Seven impenetrable particles of unequal masses

Point particles of masses 6, 4, 6, 6, 1, 6 and 6 keep that order in a hard box of length 1. H = −Σ(1/mᵢ)∂ᵢ², and ψ vanishes at every contact, so this is a billiard in a 7-simplex. Bound its ground energy E, in units of π².

Bounds are rounded outwards (lower ones down, upper ones up). Percentages come from the printed bounds.

Equal masses m are free fermions with E = 140/m, and adding mass lowers E, so 70/3 ≤ E ≤ 140.

Let s₀, …, s₇ be the gaps. Their product φ is positive, and its local energy Hφ/φ, whose minimum is a lower bound (Barta), is 1/(3s₀s₁) + 1/(2s₁s₂) + 1/(3s₂s₃) + 1/(3s₃s₄) + 2/(s₄s₅) + 1/(3s₅s₆) + 1/(3s₆s₇). Apply AM–GM with the weights (4, 4, 3, 2, 8, 2, 5)/28. The resulting monomial is least at s = (4, 8, 7, 5, 10, 10, 7, 5)/56, so π²E ≥ 8×28³/(4⁴·5¹⁰·7¹⁴·8¹⁶·10²⁰·12⁴·16⁴·18³·24⁴·30⁵)^(1/28), or E ≥ 21.88.

Dropping the kinetic energy of every (k + 1)-th particle turns it into a wall that may stand anywhere. A block between walls costs e/length², and by Hölder the blocks together cost at least (Σ∛e)³. Unequal blocks are triangles and tetrahedra, certified by finite elements. Their e and all cube roots are rounded down.

k | frozen particles | blocks' masses and e | cost
1 | 1, 3, 5, 7 | (4) 1/4; (6) 1/6; (6) 1/6 | (0.629 + 0.550 + 0.550)³ ≥ 5.168
1 | 2, 4, 6 | (6) 1/6; (6) 1/6; (1) 1; (6) 1/6 | (0.550 + 0.550 + 1 + 0.550)³ ≥ 18.60
2 | 1, 4, 7 | (4, 6) 1.031; (1, 6) 2.475 | (1.010 + 1.352)³ ≥ 13.17
2 | 2, 5 | (6) 1/6; (6, 6) 5/6; (6, 6) 5/6 | (0.550 + 0.941 + 0.941)³ ≥ 14.38
2 | 3, 6 | (6, 4) 1.031; (6, 1) 2.475; (6) 1/6 | (1.010 + 1.352 + 0.550)³ ≥ 24.69
3 | 1, 5 | (4, 6, 6) 2.713; (6, 6) 5/6 | (1.394 + 0.941)³ ≥ 12.73
3 | 2, 6 | (6) 1/6; (6, 6, 1) 5.220; (6) 1/6 | (0.550 + 1.734 + 0.550)³ ≥ 22.76
3 | 3, 7 | (6, 4) 1.031; (6, 1, 6) 4.941 | (1.010 + 1.703)³ ≥ 19.96
3 | 4 | (6, 4, 6) 2.662; (1, 6, 6) 5.220 | (1.385 + 1.734)³ ≥ 30.34

Each particle moves in k of its k + 1 rows, so E ≥ 5.168 + 18.60 ≥ 23.76, E ≥ (13.17 + 14.38 + 24.69)/2 ≥ 26.12 and E ≥ (12.73 + 22.76 + 19.96 + 30.34)/3 ≥ 28.59. From above, try Πsᵃ, with a power a for each gap.

gap | adjacent Σ1/m | a | Σ(1/m)/(2a − 1) | mean s
s₀ | 1/6 | 1 | 1/6 | 3/29 = 0.103
s₁ | 1/6 + 1/4 = 5/12 | 5/4 | 5/18 | 3.5/29 = 0.121
s₂ | 1/4 + 1/6 = 5/12 | 5/4 | 5/18 | 3.5/29 = 0.121
s₃ | 1/6 + 1/6 = 1/3 | 5/4 | 2/9 | 3.5/29 = 0.121
s₄ | 1/6 + 1 = 7/6 | 7/4 | 7/15 | 4.5/29 = 0.155
s₅ | 1 + 1/6 = 7/6 | 7/4 | 7/15 | 4.5/29 = 0.155
s₆ | 1/6 + 1/6 = 1/3 | 5/4 | 2/9 | 3.5/29 = 0.121
s₇ | 1/6 | 1 | 1/6 | 3/29 = 0.103

With Σ(2a + 1) = 29 and the fourth column's sum, Dirichlet's integral gives π²E ≤ 28×27×(34/15)/4. A polynomial factor improves on it:

degree | terms | E ≤ | excess over 30.34 | time
0 | 1 | 43.41 | 43% | 6 ms
1 | 8 | 42.12 | 39% | 6 ms
2 | 36 | 38.73 | 28% | 10 ms
3 | 120 | 37.63 | 24% | 40 ms

So 30.34 ≤ E ≤ 37.63, where the lower bound is the cost of freezing particle 4, since each row is a bound by itself. The last trial state has the mean gaps (0.092, 0.121, 0.121, 0.115, 0.172, 0.172, 0.115, 0.093), which as rounded add up to 1.001.